Ground state of a quantum graph with two independent loops and three Dirichlet ends

The wires are AG, BC, BE, CD, CF, DF, FG, AO, GO of length 1; AB, GH, DO of length 3. On each, the Hamiltonian is −d²/dx². At an end marked O, ψ = 0. At the vertices A to H, ψ is continuous and its outgoing slopes add up to zero. Bound the lowest level λ₁.

Bounds are rounded outwards (lower ones down, upper ones up), and the tabulated energies are rounded up. Gaps come from the printed bounds.

The total length is 18, and cutting BE or GH would isolate a part from O, so rearrangement onto an interval with one free end gives λ₁ ≥ π²/1296 ≥ 0.00761.

The torsion function w solves −w″ = 1. Its vertex values, named after the vertices, obey Σ(own − neighbour's)/ℓ = Σℓ/2, summed over a vertex's wires, of lengths ℓ:

14A − 2B − 6G = 15
−2A + 14B − 6C − 6E = 15
−2B + 6C − 2D − 2F = 3
−6C + 14D − 6F = 15
−2B + 2E = 1
−2C − 2D + 6F − 2G = 3
−3A − 3F + 10G − H = 9
−2G + 2H = 9

So (A, B, C, D, E, F, G, H) = (1041, 2214, 2047, 1848, 2307, 1800, 1226, 2063)/186.

wire | ℓ | w, with x from the first end | maximum | ∫w | ∫w²
AB | 3 | 347/62 + 335x/93 − x²/2 | 369/31 at B | 57/2 | 281.03
AG | 1 | 347/62 + 139x/93 − x²/2 | 6.591 at G | 6.177 | 38.24
BC | 1 | 369/31 − 37x/93 − x²/2 | 369/31 at B | 11.538 | 133.19
BE | 1 | 369/31 + x − x²/2 | 12.403 at E | 12.237 | 149.76
CD | 1 | 2047/186 − 53x/93 − x²/2 | 11.01 at C | 10.554 | 111.48
CF | 1 | 2047/186 − 77x/93 − x²/2 | 11.01 at C | 10.425 | 108.82
DF | 1 | 308/31 + 15x/62 − x²/2 | 9.965 at x = 15/62 | 9.890 | 97.81
FG | 1 | 300/31 − 481x/186 − x²/2 | 300/31 at F | 8.218 | 68.33
GH | 3 | 613/93 + 3x − x²/2 | 11.09 at H | 892/31 | 281.38
AO | 1 | 347/62 − 158x/31 − x²/2 | 5.597 at A | 2.882 | 10.92
DO | 3 | 308/31 − 337x/186 − x²/2 | 308/31 at D | 17.153 | 123.09
GO | 1 | 613/93 − 1133x/186 − x²/2 | 6.591 at G | 3.379 | 15.04

For a positive function, the least value of −w″/w is a lower bound (Barta), so λ₁ ≥ 1/max w ≥ 0.08062. As a trial state, w gives λ₁ ≤ ∫w/∫w² ≈ 149.73/1419.1, at most 0.1056.

Grounding one more vertex (ψ = 0 there) gives a lowest level of at most λ₂. The new torsion function peaks at 337/38 for A, 8.393 for B, 7.705 for C, 145/18 for D, 9.356 for E, 167/24 for F, 8.253 for G and 11.27 for H. With F grounded it has A = 23/8, B = 21/4, C = 73/24, D = 19/8, E = 23/4, G = 59/24, H = 167/24 and peaks at H, so Barta gives λ₂ ≥ 0.143.

The energy of w is 149.73/1419.1 ≈ 0.1055, and its variance is 18/1419.1 − 0.1055² ≈ 0.00155. Temple's bound is 0.1055 − 0.00155/(0.143 − 0.1055), so λ₁ ≥ 0.0641, no better than Barta's 0.08062. Each further step solves −v″ = w and replaces w by v. The table gives its energy and variance, and Temple's bound both with λ₂ ≥ 0.143 and with λ₂ ≥ 0.229, which an exact count of levels proves.

step | upper | variance | lower, with 0.143 | with 0.229 | smaller gap/upper | time so far
1 | 0.10551 | 0.00155 | 0.0641 | 0.0929 | 12% | <1 ms
2 | 0.104508 | 1.09×10⁻⁵ | 0.104224 | 0.104420 | 0.084% | 2 ms
3 | 0.1044880 | 3.7×10⁻⁷ | 0.1044783 | 0.1044850 | 0.0029% | 4 ms
4 | 0.104486513 | 4.21×10⁻⁸ | 0.10448541 | 0.10448617 | 0.00033% | 6 ms